A two-dimensional donor with Rashba coupling, in a Zeeman field

In effective atomic units, H = ½p² + 0.25(σ_xp_y − σ_yp_x) − 0.25σ_z − 1/r, with Pauli matrices σ. Enclose E, the lowest level with J_z = L_z + σ_z/2 = 1/2, in the 2D continuum.

Bounds, including intermediate ones, are rounded outwards (lower ones down, upper ones up), and each ε up to which W ≥ 0 is proved is rounded down. Gaps and percentages come from the printed numbers.

Without the attraction, H₀ has the lowest band ½p² − √((0.25p_y)² + (0.25p_x)² + 0.25²). At its minimum the spin lies along the field, and the energy is E₀ = −0.25.

Absorbing the coupling into a matrix gauge field costs at most (0.0625 + 0.0625)/2, so the diamagnetic inequality gives E ≥ −2 − 0.0625 − 0.25 = −2.3125. Giving 0.445p² to the attraction puts its lowest level in this sector, n = 1/2, at −2/0.89. Then the band of H₀ − 0.445p² starts at −0.25²/0.22 − 0.11·0.25²/0.125 ≥ −0.340. Together, E ≥ −2.588. From above, the trial function e^(−λr) with n, m, spin = 1/2, 0, ↑ has ⟨H⟩ = 0.5λ² − 2λ − 0.25, and λ = 2 gives E ≤ −2.25.

To prove E ≥ ε, show that H − ε has no negative eigenvalue. For a share t of the kinetic energy, write H − ε = [t(p² + λ²)/2 − 1/r] + W. The bracket is diagonal in the Sturmians, which are Coulomb functions with the common exponent λ and ⟨1/r⟩ = 1. Its entries are tλn − 1, with n = radial nodes + |m| + ½, so only the first few are negative. If W ≥ 0, then W ≥ WP(PWP)⁻¹PW for any projector P (Aronszajn), and with P on a few Sturmians that leaves a finite matrix. For one function φ, with w = ⟨s, Wφ⟩ on each Sturmian s, the determinant changes sign, so that one negative eigenvalue is lifted, if ⟨φ, Wφ⟩ + Σw²/(tλn − 1) < 0. Sturmians left out of a table have w = 0.

Take t = 0.839, λ = 2.2 and ε = −2.308. Then the band of H₀ − 0.4195p² starts at −0.25²/0.322 − 0.161·0.25²/0.125 ≥ −0.27460. That is at least ε + tλ²/2 = −0.27762, so W ≥ 0. For the single Sturmian φ with n, m, spin = 1/2, 0, ↑,
  Wφ = [0.1771/r − 0.112 + 0.25(σ_xp_y − σ_yp_x) − 0.25σ_z]φ.
The table has each operator's element between s and φ at λ = 1. By scaling, w is their sum with the weights −0.112/2.2 ≈ −0.0509091, 0.25 and −0.25/2.2 ≈ −0.113636, plus 0.1771 for s = φ.
s (n, m, spin) | overlap | σ_xp_y − σ_yp_x | σ_z | w | tλn − 1 | w²/(tλn − 1)
1/2, 0, ↑ | 1/2 | 0 | 1/2 | 0.094827 | −0.0771 | −0.11663
3/2, 0, ↑ | −1/2 | 0 | −1/2 | 0.082273 | 1.7687 | 0.0038270
3/2, 1, ↓ | 0 | √2/2 | 0 | 0.17678 | 1.7687 | 0.017669
The last column and ⟨φ, Wφ⟩ = 0.094827 add up to −3.1e-4 < 0. That lifts the bracket's only negative entry, so E ≥ −2.308.

Now P takes all Sturmians with n ≤ N. The upper bound is Rayleigh–Ritz's in the same shells, with its own λ, and both are checked in interval arithmetic.
N | functions | λ | t | lower | upper | gap/binding | seconds, given λ
1/2 | 1 | 2.1 | 0.89 | −2.3068 | −2.250 | 0.028 | 0.008
3/2 | 3 | 2.1 | 0.89 | −2.302611 | −2.30250 | 5.4e-5 | 0.009
5/2 | 5 | 2.2 | 0.838 | −2.30260363 | −2.30260300 | 3.1e-7 | 0.01
The binding energy obeys 2.05260300 ≤ E₀ − E ≤ 2.05260363, and relative gaps use its lower end. The earlier lower bounds fall short of the best upper one by 0.48% (diamagnetic inequality), 14% (shared kinetic energy) and 0.26% (one-function projection).

Perturbation theory from −2 adds −0.25 at first order, and −0.0625 (|m| = 1) at second order. Its total, −2.31250, is below the best lower bound by 0.48% of the binding energy.

At N = 3/2 and λ = 2.1, a small t leaves more Sturmians with tλn < 1, and a large t makes W ≥ 0 fail sooner:
t | 1/(tλ) | W ≥ 0 is proved up to ε = | lower
0.09 | 5.29 | −0.449 | none found
0.2 | 2.38 | −0.691 | −2.319
0.5 | 0.952 | −1.353 | −2.30285
0.89 | 0.535 | −2.302 | −2.302611
0.94 | 0.507 | −2.624 | −2.624

The best Ritz function's moments (uncertified), with the first trial's in brackets, are ⟨1/r⟩ ≈ 4.02 (4.00), ⟨r⟩ ≈ 0.497 (0.500), ⟨σ_xp_y − σ_yp_x⟩ ≈ −0.419 (0) and ⟨σ_z⟩ ≈ 0.969 (1.00). The weights of abs(m) = 0 and 1 are 0.9847 and 0.0153.

Varying the Zeeman field:
Zeeman field | E₀ | binding at least | at most
0 | −0.03125 | 2.0305 | 2.0306
0.125 | −0.125 | 2.0567 | 2.0568
0.25 | −0.25 | 2.0526 | 2.0527
0.5 | −0.5 | 2.0460 | 2.0461
1 | −1 | 2.0370 | 2.0371
So the binding energy isn't monotonic in it.

The sector's lowest level of H + gσ_z is concave in g, and its slope is the mean ⟨σ_z⟩. So the chords between lower bounds at ±g and E ≤ −2.30260300 enclose that mean.
g | lower at g | lower at −g | mean ≥ | ≤
0.07 | −2.23485585 | −2.37054875 | 0.9678 | 0.9707
0.007 | −2.29581952 | −2.30938976 | 0.96906 | 0.96954
0.0008 | −2.30182823 | −2.30337911 | 0.9684 | 0.9702